The 2pσ level of NLi⁹⁺ at R = 2 bohr

An electron in ℝ³ has H = −½Δ − 7/r_A − 3/r_B in atomic units, with A and B fixed 2 apart. In ξ = (r_A+r_B)/2 and η = (r_B−r_A)/2, 2pσ has axial angular momentum m = 0, no node in ξ and one node in η. We enclose the 2pσ eigenvalue E.

Bounds are rounded outwards (lower ones down, upper ones up). Gaps and percentages come from the printed numbers, unless stated otherwise.

At R = 0 the level is the 2p state of charge 10, at −25/2. 1sσ and 2pσ never cross, so at large R they end at −49/2 (n = 1 on A) and −49/8 (n = 2 on A), 2pσ with parabolic numbers n₁ = 0, n₂ = 1. The multipole series −49/8 − 3/R − 9/(7R²) − 18/(49R³) estimates −7.99, without proof.

With E = −(1/2)p², 2r_Ar_B(H−E) splits into
X = −∂(ξ²−1)∂ + p²(ξ²−1) − 20ξ on ξ > 1 and Y = −∂(1−η²)∂ + p²(1−η²) − 8η on |η| < 1.
Let α be X's lowest eigenvalue, and β Y's second. Both grow with p, and they cancel at the p of 2pσ. So any p and λ with α ≥ λ ≥ −β prove E ≥ −(1/2)p², and the reverse inequalities prove the reverse.

For a lower bound take p = 4.1 and λ = −13.4, and put ν = 20/2p = 100/41 and x = 8.2(ξ−1). Expand in Laguerre functions, f = e^(−x/2) Σ cₖLₖ(x). X is the diagonal 16.4(k+1/2) − ν(ν−1) − 20, plus D†D with D = x d/dx + x/2 − 59/41. D†D is a sum of squares that link neighbouring k. Dropping the squares that reach k ≥ 2 can only lower X + 13.4. It leaves a diagonal tail ≥ 30.8 and this form, exact in the proof and rounded here:
−1.910c₀² + 14.49c₁² + (1.439c₀ + c₁)².
Gaussian elimination, here and below on the exact form, gives the pivots 0.161 (c₀), 2.63 (c₁). Each negative one counts an eigenvalue under λ, and with no negative pivot, α ≥ −13.4.

On series Σ (2l+1)uₗPₗ(η) of Legendre polynomials, Y − 13.4 has the form Σ [(2l+1)(l²+l−21.4)uₗ² + 8(l+1)(uₗ−uₗ₊₁)² + 16.81(l+1)(l+2)(uₗ−uₗ₊₂)²/(2l+3)]. Dropping the squares that reach l ≥ 7 leaves a tail ≥ 34.6 and this symmetric 7×7 band matrix:
l | diagonal | to l+1 | to l+2 | pivot
0 | −2.193 | −8 | −11.21 | −2.19
1 | −14.03 | −16 | −20.17 | 15.2
2 | 3.024 | −24 | −28.82 | 19.4
3 | 47.73 | −32 | −37.36 | 16.6
4 | 134.1 | −40 | −45.85 | 70.8
5 | 220.0 | −48 | – | 41.7
6 | 361.6 | – | – | 88.2
With one negative pivot, β ≥ 13.4 and E ≥ −(1/2)(4.1)² ≥ −8.41.

For an upper bound keep every square, but set the coefficients with k ≥ 2 or l ≥ 7 to zero, which can only raise α and β. At p = 4.07, λ = −13.4 and ν = 1000/407, X + 13.4 gives
−2.040c₀² + 14.24c₁² + (1.457c₀ + c₁)² + (0.4570c₁)²,
which is about −0.89 at (c₀, c₁) = (7, −1), so α < −13.4. Y − 13.4 gives Σ [(2l+1)(l²+l−21.4)uₗ² + 8(l+1)(uₗ−uₗ₊₁)² + 16.5649(l+1)(l+2)(uₗ−uₗ₊₂)²/(2l+3)]:
l | diagonal | to l+1 | to l+2 | pivot
0 | −2.357 | −8 | −11.04 | −2.36
1 | −14.32 | −16 | −19.88 | 12.8
2 | 2.440 | −24 | −28.40 | 18.2
3 | 46.89 | −32 | −36.81 | 11.4
4 | 133.0 | −40 | −45.18 | 61.7
5 | 272.9 | −48 | – | 2.03
6 | 478.8 | – | – | −6498
With 2 negative pivots, β < 13.4 and E < −8.28.

Keeping N Laguerre and L Legendre terms, and tuning p, gives these bounds on E. The spreads are the distances between the two bounds on α, and on β, at the true p.
N | L | α spread | β spread | lower | upper | gap/(−E) | time
0 | 0 | – | – | −83.4 | none | – | 6 ms
2 | 3 | 0.002 | 10 | −33.0 | −7.8 | 302% | 9 ms
2 | 5 | 0.002 | 2 | −9.54 | −8.22 | 16% | 7 ms
2 | 7 | 0.002 | 0.08 | −8.377 | −8.329 | 0.58% | 8 ms
2 | 9 | 0.002 | 0.0006 | −8.3340 | −8.3324 | 0.019% | 8 ms
3 | 11 | 2×10⁻⁶ | 2×10⁻⁶ | −8.3326193 | −8.3326168 | 3.0×10⁻⁵% | 8 ms
4 | 13 | 1×10⁻⁸ | 3×10⁻⁹ | −8.3326171022 | −8.3326170931 | 1.1×10⁻⁷% | 8 ms
The first row, with no squares, solves 2p + 10/p − 100/p² = 26. With long cuts but one whole group of squares omitted, the bound is −39.9 without p²(1−η²) (379% too low), −27.1 without 8(1−η) (225% too low) and −9.45 without D†D (13% too low). The estimate −7.99 was 4.1% too high.

Uncertified, the eigenfunctions of X and Y for 2pσ have ⟨ξ⟩ = 1.147, ⟨ξ²⟩ = 1.338, ⟨η⟩ = −0.313 and ⟨η²⟩ = 0.528. So ⟨1/r_A⟩ = (1.147 − 0.313)/(1.338 − 0.528) = 1.03, ⟨1/r_B⟩ = (1.147 + 0.313)/(1.338 − 0.528) = 1.80. Their unrounded values give ⟨−½Δ⟩ = 4.30 and, by the virial theorem, dE/dR = 2.0.

Changing B's charge at R = 2, cuts that reach a gap of 0.01% before rounding give:
Z_B | p | N | L | E
0 | 3.5 | 2 | 10 | [−6.1251, −6.1249]
0.75 | 3.6 | 2 | 10 | [−6.5969, −6.5967]
1.5 | 3.8 | 2 | 10 | [−7.0804, −7.0800]
2.25 | 3.9 | 2 | 10 | [−7.5900, −7.5893]
3 | 4.1 | 3 | 9 | [−8.3330, −8.3325]
3.75 | 4.6 | 3 | 8 | [−10.581, −10.580]
4.5 | 5.2 | 2 | 9 | [−13.645, −13.644]